He⁺ in a spherical cavity with a screening cloud: hypervirial bounds

In atomic units, H = −½∇² − 2/r + 2 − (8/27)r² acts in the 3D continuum region r < 1.5, with ψ = 0 at r = 1.5. The terms after the first two are the potential of a uniform cloud of charge −2 that fills the ball. Use moments of the density to locate E, the lowest level with ℓ = 1, and its force on the wall at r = R = 1.5, meaning −∂E/∂R at fixed potential. Levels are counted within that sector.

Bounds, including intermediate ones, are rounded outwards (lower ones down, upper ones up), and the e at which the search starts is rounded down. Gaps come from the printed numbers.

With r = 1.5x and e = 4.5E, u = r × (radial function) obeys −u″ + Qu = eu, where Q = 2/x² − 6/x + 9 − 3x². Let ∫u² dx = 1 and w = u′(1)². For g(0) = 0, the commutator with g∂ + ∂g gives ⟨Dg⟩ = g(1)w, where Dg = ½g‴ + 2(e − Q)g′ − Q′g. So
  g = x: w = 2e + 6⟨1/x⟩ − 18 + 12⟨x²⟩
  g = x²: w = 4e⟨x⟩ − 4⟨1/x⟩ + 18 − 36⟨x⟩ + 18⟨x³⟩
  g = x³: w = 6e⟨x²⟩ − 5 + 30⟨x⟩ − 54⟨x²⟩ + 24⟨x⁴⟩
  g = x⁴: w = 8e⟨x³⟩ + 42⟨x²⟩ − 72⟨x³⟩ + 30⟨x⁵⟩
  g = x⁵: w = 10e⟨x⁴⟩ + 14⟨x²⟩ + 54⟨x³⟩ − 90⟨x⁴⟩ + 36⟨x⁶⟩
  g = x⁶: w = 12e⟨x⁵⟩ + 40⟨x³⟩ + 66⟨x⁴⟩ − 108⟨x⁵⟩ + 42⟨x⁷⟩
  g = x⁷: w = 14e⟨x⁶⟩ + 81⟨x⁴⟩ + 78⟨x⁵⟩ − 126⟨x⁶⟩ + 48⟨x⁸⟩
If Dg > 0 inside and g(1) ≤ 0, the two sides have opposite signs, so no level has that e. Dg is linear in e, so checking two energies excludes all between. The windows below are placed knowing the levels, from local-energy bounds.

The terms 2 − (8/27)r² are at least 4/3. Removing the wall at r = 1.5 lowers every level, to the Coulomb level n = 1 + 1 = 2, so E ≥ −2²/(2·2²) + 4/3 ≥ 0.8333. The search therefore starts at e = 3.

g = x − 3x² + 2x³ has g(1) = 0 and
  x·Dg = e(2x − 12x² + 12x³) + 18 − 82x + 168x² − 96x³ − 54x⁴ + 48x⁵.
At e = 3 that is 18 − 76x + 132x² − 60x³ − 54x⁴ + 48x⁵, whose coefficients of x^j(1 − x)^(5 − j) are 18, 14, 8, 60, 8, 8.
At e = 9 that is 18 − 64x + 60x² + 12x³ − 54x⁴ + 48x⁵, which stays above 0.41 on 0 < x < 1, coming closest near x = 0.56.
This excludes 3 ≤ e ≤ 9.

g = 2x + x² + 22x³ − 91x⁴ + 99x⁵ − 33x⁶ has g(1) = 0 and
  x·Dg = e(4x + 4x² + 132x³ − 728x⁴ + 990x⁵ − 396x⁶) + 8 − 128x + 624x² − 3600x³ + 10596x⁴ − 10560x⁵ + 834x⁶ + 3564x⁷ − 1386x⁸.
At e = 9 that is 8 − 92x + 660x² − 2412x³ + 4044x⁴ − 1650x⁵ − 2730x⁶ + 3564x⁷ − 1386x⁸, which stays above 2.1 on 0 < x < 1, coming closest near x = 0.31.
At e = 13 that is 8 − 76x + 676x² − 1884x³ + 1132x⁴ + 2310x⁵ − 4314x⁶ + 3564x⁷ − 1386x⁸, which stays above 0.16 on 0 < x < 1, coming closest near x = 0.57.
This excludes 9 ≤ e ≤ 13.

g = x + x² − 95x³ + 412x⁴ − 685x⁵ + 502x⁶ − 136x⁷ has g(1) = 0 and
  x·Dg = e(2x + 4x² − 570x³ + 3296x⁴ − 6850x⁵ + 6024x⁶ − 1904x⁷) + 2 + 475x − 2886x² + 12856x³ − 46556x⁴ + 81486x⁵ − 52464x⁶ − 7524x⁷ + 21084x⁸ − 6528x⁹.
At e = 28 that is 2 + 531x − 2774x² − 3104x³ + 45732x⁴ − 110314x⁵ + 116208x⁶ − 60836x⁷ + 21084x⁸ − 6528x⁹, which stays above 0.49 on 0 < x < 1, coming closest near x = 0.36.
At e = 31 that is 2 + 537x − 2762x² − 4814x³ + 55620x⁴ − 130864x⁵ + 134280x⁶ − 66548x⁷ + 21084x⁸ − 6528x⁹, which stays above 0.55 on 0 < x < 1, coming closest near x = 0.74.
This excludes 28 ≤ e ≤ 31.

Local-energy bounds show that the lowest level is the only one between e = 13 and 28, with the next Δ ≈ 36.6 higher. For each degree of g, linear programs extend chains of excluded windows inwards from those two values until the steps become small, each aimed part of the way to the known level and checked exactly. On what is left, any g with g(1) = 1 puts w between the extremes of Dg.
degree | new windows | e ≥ | e ≤ | gap/Δ | w ≥ | w ≤ | seconds
4 | 0 | 13 | 28 | 0.41 | 23 | 56 | 0.07
6 | 3 | 13 | 28 | 0.41 | 25 | 56 | 0.1
8 | 18 | 16.37 | 17.33 | 0.026 | 30.7 | 32.8 | 0.5
10 | 14 | 16.636 | 16.647 | 3.0e-4 | 31.289 | 31.312 | 0.5
12 | 14 | 16.6389 | 16.6414 | 6.8e-5 | 31.2947 | 31.3001 | 0.6
The best of these give 3.69753 ≤ E ≤ 3.69809, and the force w/(2R³) = w/6.75 lies between 4.63625 and 4.63706.

The eigenfunction has e ≈ 16.64, ⟨1/x⟩ ≈ 1.982, ⟨x⟩ ≈ 0.5632 and ⟨x²⟩ ≈ 0.3437 (uncertified), so the first relation reads w ≈ 33.28 + 11.89 − 18.00 + 4.12 ≈ 31.3.